Quantum energy of scalar vibrations on the bilayer triangular lattice at T = 1/4

The infinite bilayer triangular lattice has sites A and B in each cell (r₁,r₂). The bonds are A–A(1,0), A–A(0,1), A–A(1,−1), A–B, B–B(1,0), B–B(0,1), B–B(1,−1) and their translates, where a bare letter means cell 0. Each site has one displacement u, with mass 4 on A and 1 on B. Bonds have energy ½κ(u − u′)², with κ = 1 on every bond. With ħ and Boltzmann's constant 1, bound W, the excess of the quantum over the classical mean energy per mode.

Bounds are rounded outwards (lower ones down, upper ones up), and the gaps between them come from the printed numbers.

W is the mean of g = T(y coth y − 1), y = 2√x, over the eigenvalues x = ω² of D, the matrix of force constants with each row divided by the mass of its site. As a sum of 2Tx/(x + ν²) over Matsubara frequencies ν, g(x) has derivatives of alternating sign. The absolute entries of D map the site weights (1, 2) to (15/4, 27), at most 27/2 times as much, so x ≤ 27/2.

Site A has six springs to mass 4 and one spring to mass 1, so Dᵢᵢ = 7/4 and (D²)ᵢᵢ = (7/4)² + 6×1/16 + 1/4 = 59/16.
Site B has one spring to mass 4 and six springs to mass 1, so Dᵢᵢ = 7 and (D²)ᵢᵢ = 7² + 1/4 + 6×1 = 221/4.

For k = 0, 1, …, the moments mₖ = ⟨xᵏ⟩ begin 1, 35/8, 943/32, 30125/128, 1025695/512, 35934125/2048. The means of (27/2 − x)xᵏ begin 73/8, 947/32, 20797/128, 601055/512, 19453405/2048, 660701213/8192.

A Gauss, Radau or Lobatto rule replaces the spectrum by a few weighted nodes with the same moments up to order K, fixing none, one or both ends of x's range as nodes. The others are the roots of a polynomial that is orthogonal under the weight which vanishes at those ends. The rule integrates a Hermite interpolant of g, whose remainder has one sign, so rules with a node at 0 give lower bounds and the others upper bounds.
K = 1: Lobatto gives (73/108) g(0) + (35/108) g(27/2), so W ≥ 0.514.
   Gauss gives g(35/8), so W ≤ 0.797.
K = 2: Radau gives (661/1886) g(0) + 0.6495 g(943/140), so W ≥ 0.680.
   Radau gives 0.8896 g(947/292) + (661/5990) g(27/2) ≈ 0.580 + 0.175, so W ≤ 0.755.
K = 3: Lobatto gives 0.2766 g(0) + 0.6730 g(5.490) + 0.05039 g(27/2) ≈ 0 + 0.620 + 0.080, so W ≥ 0.700.
   Gauss, from the roots of 5288x² − 54490x + 82563, gives 0.6175 g(1.846) + 0.3825 g(8.459) ≈ 0.269 + 0.461, so W ≤ 0.730.
K = 4: Radau, from the roots of 110084x² − 1248575x + 2488115, gives 0.1084 g(0) + 0.5560 g(2.579) + 0.3356 g(8.763) ≈ 0 + 0.3089 + 0.4128, so W ≥ 0.7217.
   Radau, from the roots of 828496x² − 8060752x + 11390323, gives 0.5865 g(1.716) + 0.4034 g(8.014) + 0.01007 g(27/2) ≈ 0.2416 + 0.4702 + 0.0160, so W ≤ 0.7278.

Gaps are relative to the last row's midpoint, W ≈ 0.725, and some odd K are skipped.
K | W ≥ | W ≤ | gap/W
5 | 0.7233 | 0.7259 | 0.36%
6 | 0.72473 | 0.72559 | 0.12%
7 | 0.72486 | 0.72521 | 0.048%
8 | 0.72502 | 0.72516 | 0.019%
10 | 0.725081 | 0.725100 | 0.0026%
12 | 0.7250885 | 0.7250913 | 0.00039%
14 | 0.72508945 | 0.72508985 | 5.5×10⁻⁵%
These rules and 20 exact moments took 0.09 s. The Wigner–Kirkwood series begins 35/24 − 943/360 + 6025/756 − 205139/7560 ≈ −20.33, with growing terms. At K = 8, knowing only x ≤ 27 gives W ≤ 0.72518, and having no ceiling W ≤ 0.72521, which multiply the gap by 1.1 and 1.4.

Taking diagonal elements on A alone, with moments 1, 7/4, 59/16, 625/64, 9875/256, 240265/1024, …, bounds its kinetic energy per coordinate: 0.327822930 ≤ ⟨p²/2m⟩ ≤ 0.327822994, where classically it is 1/8.